A random-field ferromagnet on the Cairo pentagonal lattice, repeating every 24 sites

The infinite Cairo pentagonal lattice has sites (0,0), (4,4) of type A and (1,−3), (−3,−1), (3,1), (−1,3) of type B, repeated with periods (8,0) and (0,8), with metric R² = x² + y². Spins σ = ±1 have H = −Σ J σσ′ − Σ η σ, with bonds on the pairs at R² = 8 and those at 10. The couplings have periods (16,0) and (0,16). A cell's sites are a (1,−3), b (9,−3), c (−3,−1), d (5,−1), e (0,0), f (8,0), g (3,1), h (11,1), i (−1,3), j (7,3), k (4,4), l (12,4), m (1,5), n (9,5), o (−3,7), p (5,7), q (0,8), r (8,8), s (3,9), t (11,9), u (−1,11), v (7,11), w (4,12), x (12,12). Two letters name a bond, which may cross into the next cell. Unless listed, J = 1 and η = 0.

Sample 1: η = −1 on c, h, n, q; η = 1 on o, r; η = −2 on f, t, v; η = 2 on j; η = −3 on k; η = 3 on a, d, p, u.
Sample 2: η = −2 on i, x; η = 2 on l; η = −3 on p, w; η = 3 on m, n, o.
Sample 3: η = 1 on b, i, m, o; η = −2 on d, j, l, q, r, s; η = 2 on t; η = −3 on a, f, g, v; η = 3 on e, k, u; η = 4 on x.
Sample 4: η = −1 on j; η = 1 on g, h; η = −2 on e, r; η = 2 on v; η = −3 on b, t; η = 3 on c, d; η = −4 on w.

Bound each sample's ground-state energy per cell, E₀, over all configurations of the infinite lattice.

Per cell, E = −S + 2W, where S is the sum of the strengths |J| and |η|, and W is that sum over the broken (positive) terms. A path of bonds between opposite fields, written [a…b], must break a bond or an end's field. If such paths are weighted so that those through each term add to at most its strength, their total weight is at most W. Those tried here repeat no letter and have at most 6 terms.

Sample 1 has S = 69. Its shortest candidates have 3 terms ([df], [fj], [jk], [jn], [kp], [nr], [oq], [ot], [qu], [rt], [rv]), and the best weights give W ≥ 7. Breaking df, kp, qu, j, o, r in every cell (a single letter is a field) would pay for these, but gives [aec] no break. Allowing up to 4, 5 terms (27, 69 candidates) gives 12, 13.
The certificate puts weight 1 on [df], [fj], [jk], [kp], [rv], [aec], [dgk], [dwv], [hlo], [nrp], [psq], [txu], [toqu]. So E₀ ≥ −69 + 2·13 = −43.
Setting σ = +1 on the whole cell breaks c, f, h, k, n, q, t, v, so W = 13 and E₀ = −43. The shortest paths proved 54% of W. A ground state can break terms with spare strength only at zero density, and here these are au, aw, bf, bv, bx, ch, cx, eg, ei, fh, il, im, jn, km, ln, mq, rt, sw, a, u.

Sample 2 has S = 61. Its shortest candidates have 3 terms ([il], [im]), and the best weights give W ≥ 2. Breaking il, im in every cell would pay for these, but gives [mkp] no break. Allowing up to 4, 5, 6 terms (7, 21, 55 candidates) gives 5, 8, 9.
The certificate puts weight 1 on [im], [il], [mkp], [nrp], [otx], [lhcx], [mqsw], [njfdw], [oquaw]. So E₀ ≥ −61 + 2·9 = −43.
Setting σ = +1 only on l, m, n, o, q breaks hl, il, im, jn, km, nr, ot, qs, qu, so W = 9 and E₀ = −43. The shortest paths proved 22% of W. Strength is spare on ae, bf, bv, bx, ce, dg, eg, ei, fh, gk, jk, ln, lo, ps, rt, rv, ux, vw, n, o, p.

Sample 3 has S = 83. Its shortest candidates have 3 terms ([ae], [au], [bf], [bv], [eg], [gk], [il], [jk], [lo], [mq], [oq], [qu], [rt]), and the best weights give W ≥ 11. Breaking ae, au, eg, gk, il, jk, mq, qu, rt, b, o in every cell would pay for these, but gives [fbx] no break. Allowing up to 4, 5 terms (41, 115 candidates) gives 14, 15.
The certificate puts weight 1 on [au], [ae], [bv], [eg], [gk], [il], [jk], [mq], [qu], [rt], [fbx], [kpr], [lot], [oqs], [fhcx]. So E₀ ≥ −83 + 2·15 = −53.
Setting σ = +1 only on c, e, i, k, m, o, t, u, x breaks ae, au, bx, ch, eg, gk, il, jk, kp, lo, mq, oq, qu, rt, b, so W = 15 and E₀ = −53. The shortest paths proved 73% of W.

Sample 4 has S = 65. Its shortest candidates have 3 terms ([bv], [ce], [dw], [eg], [rv], [vw]), and the best weights give W ≥ 5. Breaking ce, dw, eg, v in every cell would pay for these, but gives [bfh] no break. Allowing up to 4, 5 terms (17, 40 candidates) gives 8, 10.
The certificate puts weight 1 on [ce], [dw], [rv], [vw], [cxt], [dge], [dfj], [bfhc], [gkpr], [hlot]. So E₀ ≥ −65 + 2·10 = −45.
Setting σ = +1 only on d, g breaks df, dw, eg, gk, c, h, v, so W = 10 and E₀ = −45. The shortest paths proved 50% of W. Strength is spare on ae, au, aw, bv, bx, ei, il, im, jk, jn, km, ln, mq, nr, oq, ps, qs, qu, rt, sw, ux, b, t, w.

All this took 0.2 s, with the cell's paths already listed.